Moment bounds for a linear bridge between formally t₂g¹ and t₂g³ ions

The cluster has eight orbitals and eight electrons, with model parameters in eV:
- ion A: orbitals xz, yz and xy at ε = −3, with xz raised by 0.5; U = 8, J = 1
- ligand L: orbitals x and y at ε = −6; U = 3, J = 0.6
- ion B: orbitals xz, yz and xy at ε = −17, with xz and yz raised by 0.5; U = 8, J = 1
Each atom has Σ εᵢnᵢ + U Σ nᵢ↑nᵢ↓, plus Kanamori's (U − 5J/2)nᵢnⱼ − 2J Sᵢ·Sⱼ + J(c†ᵢ↑c†ᵢ↓cⱼ↓cⱼ↑ + h.c.) for each pair of its orbitals. The hopping −t Σσ (c†ᵢσ cⱼσ + h.c.) has t = 0.9 for A(xz)–L(x), A(yz)–L(y), B(xz)–L(x) and B(yz)–L(y).

E(S) is this finite model's lowest energy with total spin S, measured from −50 eV, the rounded minimum without hopping. Do high-degree operators on single atoms or bilinears between atoms give the better lower bound?

Bounds are rounded outwards (lower ones down, upper ones up, after a tiny safety margin that can shift even round values). Gaps and percentages come from the printed numbers, and those marked ≤ are rounded up.

Writing n(s) for n electrons with spin s, the interacting atoms have these lowest energies at and near their fillings:
- A: 0(0) at 0; 1(1/2) at −3; 2(0) at 1; 2(1) at −1
- L: 2(0) at −9.6; 2(1) at −10.8; 3(1/2) at −12; 4(0) at −12
- B: 2(0) at −26.732; 2(1) at −28.5; 3(1/2) at −32.118; 3(3/2) at −35; 4(0) at −30; 4(1) at −32

Without hopping, a lowest state has 1(1/2) on A, 4(0) on L and 3(3/2) on B, at −3 − 12 − 35. With it, numerical eigenvectors give E(0) ≤ 0.9142, E(1) ≤ −1.3599, E(2) ≤ −1.3765, E(3) ≤ 1.6743 and E(4) ≤ 10.7001. For certified lower bounds we minimize ⟨H⟩ over symmetric moments that make ⟨X†Y⟩ positive semidefinite for X and Y in one list for the whole cluster, in a state annihilated by Σnᵢ − 8, by the total Sᶻ − S and S⁺, and by operators that lead to an impossible sector. The list always has 1, c, c† and the bilinears within each atom.

One route adds the bilinears between atoms, which gives the D, Q and G conditions. The other makes each interacting atom's density matrix positive, and adds the spin-½ parts of its cubic operators c†cc, with adjoints, in which just one orbital, a hopping one, appears an odd number of times. For example, with A's orbitals numbered in order, the commutator of c₁↑ with that atom's energy is −2.5c₁↑ + 8n₁↓c₁↑ + 5n₂↑c₁↑ + 6n₂↓c₁↑ − S⁻₂c₁↓ + c†₁↓c₂↓c₂↑ + 5n₃↑c₁↑ + 6n₃↓c₁↑ − S⁻₃c₁↓ + c†₁↓c₃↓c₃↑. Sets that were too large or didn't converge for S = 2 are left out.

constraints | moments for each S | seconds | E(1) ≥ | E(2) ≥ | gap/|E(2)|
atomic density matrices | 383, 383 | 0.7 | −2.212 | −1.971 | 43%
those + cubic | 947, 947 | 2.5 | −1.524 | −1.4147 | 2.8%
DQG | 678, 678 | 1.8 | −1.4182 | −1.3798 | 0.24%
DQG + atomic density matrices | 803, 803 | 2.7 | −1.4073 | −1.3797 | 0.23%

For the quintet, which hopping takes down to −1.38 eV, the atomic route leaves 12 times the gap that DQG does. The trial states put the triplet 16.6 meV above the quintet, but the best bracket on E(1) is 47.4 meV wide, so the table doesn't prove that order. These are some uncertified optimal moments for S = 2, each rounded on its own, where a hop is Σσ (c†c + h.c.).

mean of | first row | with cubic | DQG | last row | trial state, symmetrized
electrons in A(xz) | 0.293 | 0.122 | 0.104 | 0.104 | 0.103
electrons in A(yz) | 0.429 | 0.165 | 0.140 | 0.140 | 0.139
electrons in A(xy) | 0.928 | 0.982 | 1.000 | 1.000 | 1.000
electrons in L(x) | 1.692 | 1.840 | 1.856 | 1.856 | 1.857
electrons in L(y) | 1.659 | 1.810 | 1.822 | 1.822 | 1.823
electrons in B(xz) | 1.000 | 1.042 | 1.040 | 1.040 | 1.039
electrons in B(yz) | 1.000 | 1.040 | 1.039 | 1.039 | 1.038
electrons in B(xy) | 1.000 | 1.000 | 1.000 | 1.000 | 1.000
spin squared on A | 1.561 | 1.036 | 1.005 | 1.005 | 1.002
spin squared on B | 3.682 | 3.597 | 3.605 | 3.605 | 3.609
hop A(xz)–L(x) | 1.137 | 0.872 | 0.835 | 0.835 | 0.835
hop A(yz)–L(y) | 1.147 | 0.974 | 0.952 | 0.952 | 0.952
hop L(x)–B(xz) | 0.748 | 0.416 | 0.398 | 0.398 | 0.395
hop L(y)–B(yz) | 0.838 | 0.417 | 0.398 | 0.397 | 0.393
spin product of A and B | 0.558 | 0.778 | 0.788 | 0.787 | 0.785

Scaling every hopping changes the comparison as follows.

S | factor | E(S) ≤ | with cubic | gap | DQG | gap
1 | 0.25 | −0.1065 | −0.1125 | 5.6% | −0.1089 | 2.3%
1 | 0.5 | −0.4001 | −0.4349 | 8.7% | −0.4157 | 3.9%
1 | 2 | −4.0646 | −4.581 | 13% | −4.192 | 3.1%
1 | 4 | −10.9884 | −12.422 | 13% | −11.249 | 2.4%
2 | 0.25 | −0.10669 | −0.10706 | 0.35% | −0.10673 | ≤0.04%
2 | 0.5 | −0.40212 | −0.4069 | 1.2% | −0.40255 | 0.11%
2 | 2 | −4.1524 | −4.292 | 3.4% | −4.1641 | 0.28%
2 | 4 | −11.2871 | −11.550 | 2.3% | −11.3068 | 0.17%